A moment hierarchy for spins 2 on a pentakis dodecahedron

All 32 sites have spin s = 2. H = Σ J Sᵢ·Sⱼ over 90 bonds:
J = 1 on the path 1–2–…–32, 1–4, 1–5, 1–16, 1–17, 2–4, 2–10, 2–15, 2–16, 3–7, 3–9, 3–10, 4–6, 4–7, 5–17, 5–18, 5–19, 6–19, 6–20, 7–9, 7–20, 8–12, 8–20, 8–22, 9–11, 9–12, 10–14, 10–15, 11–13, 11–14, 12–22, 12–23, 13–23, 13–31, 13–32, 14–29, 14–31, 15–29, 16–28, 16–29, 17–27, 17–28, 18–25, 18–27, 19–21, 19–25, 20–22, 21–24, 21–25, 22–24, 23–32, 24–26, 24–32, 25–27, 26–30, 26–32, 27–30, 28–30, 29–31, 30–32
It has 2.3×10²² states and 120 site symmetries. Enclose its ground-state energy E₀.

Bounds are rounded outwards (lower ones down, upper ones up). Gaps and percentages come from the printed bounds.

Luttinger–Tisza. As a matrix, J + diag(μ) ⪰ 0 for μ = 2.77 on {1,3,6,8,11,15,18,21,23,26,28,31} and 2.43 on {2,4,5,7,9,10,12,13,14,16,17,19,20,22,24,25,27,29,30,32}. Then H + ½Σ μSᵢ² is a sum of squares, and E₀ ≥ −½Σ μ s(s+1) = −½(12×2.77×6 + 20×2.43×6) ≥ −245.52. With s² instead, unentangled states have ⟨H⟩ ≥ −163.68.

Or split H into solvable pieces and their symmetry images, and add up the minima. S(A) sums the spins on the sites A:
  0.25 S(1,2,4)² ≥ 0 [60 images]
Pairs in several pieces get their full J: 2×0.5 = 1 on 1–2, 2–4 (and pairs equivalent by symmetry). Subtract the squares' s(s+1) terms, 45×6 = 270. So E₀ ≥ −270.

Matrix-product states of spin 0 keeping 10, 30, 100 and 300 multiplets (310 s) certify E₀ ≤ −163.43, −172.77, −178.45 and −181.94. From below, minimize ⟨H⟩ over moments that obey ⟨O†O⟩ ≥ 0 for O in a growing span of operators, and two commutator conditions that any ground state meets. Quadratics are Sᵢ·Sⱼ, Sᵢ×Sⱼ and the symmetric traceless tensors SᵢᵃSⱼᵇ (also with i = j). Gaps are relative to the best trial energy, −181.94:
  the identity and the 32 spins, which is Luttinger–Tisza with the best μ (12 moments, <0.1 s): E₀ ≥ −245.13, gap 35%
  + quadratics on the 90 bonds (178 moments, 0.3 s): E₀ ≥ −197.80, gap 8.7%
  + quadratics on 240 pairs within distance 2 (727 moments, 3 s): E₀ ≥ −195.24, gap 7.3%
  + quadratics on all 496 pairs (1221 moments, 22 s): E₀ ≥ −194.01, gap 6.6%
  + ⟨[H, Sᵢ·Sⱼ×Sₖ]⟩ = 0 (1221 moments, 13 s): E₀ ≥ −193.91, gap 6.6%
  + ⟨[O†, [H, O]]⟩ ≥ 0 (1221 moments, 39 s): E₀ ≥ −193.13, gap 6.2%
So −6.036 ≤ E₀/32 ≤ −5.685. Entanglement gains at least −163.68 + 181.94 = 18.26, and the enclosure's width, 11.19, is 61% of that.

The quadratics gain 51.12 in reaching −194.01. That bound falls to −202.05 (16% of the gain lost) without Sᵢ·Sⱼ, falls to −233.42 (77% of the gain lost) without Sᵢ×Sⱼ and barely changes without the tensors.

Uncertified mean ⟨Sᵢ·Sⱼ⟩ in the last relaxation (trial state in brackets), for 396 of the 496 pairs:
  distance 1: −2.55 (−2.65) on 60 pairs like 1–2, −1.35 (−0.77) on 30 pairs like 2–4
  distance 2: 3.23 (3.28) on 30 pairs like 1–3, −1.07 (−1.41) on 60 pairs like 1–7, 1.97 (1.93) on 60 pairs like 2–5
  distance 3: 3.19 (3.20) on 30 pairs like 1–8, −2.48 (−2.46) on 60 pairs like 1–9
  distance 4: −1.51 (−1.73) on 60 pairs like 1–12
  distance 5: 2.67 (2.83) on 6 pairs like 1–23
The pieces' gap of 48% arises as the trial state's unrounded correlations give 0.25 S(1,2,4)² ≈ 1.5 against 0.

With ⟨H⟩ at most the trial energy, quadratics and commutators certify that in any ground state ⟨Sᵢ·Sⱼ⟩, averaged over the 30 pairs like 2–4, is in [−2.83, 0.64], which leaves its sign open. Likewise S(S+1) ≤ 114.4, so the total spin is at most 10.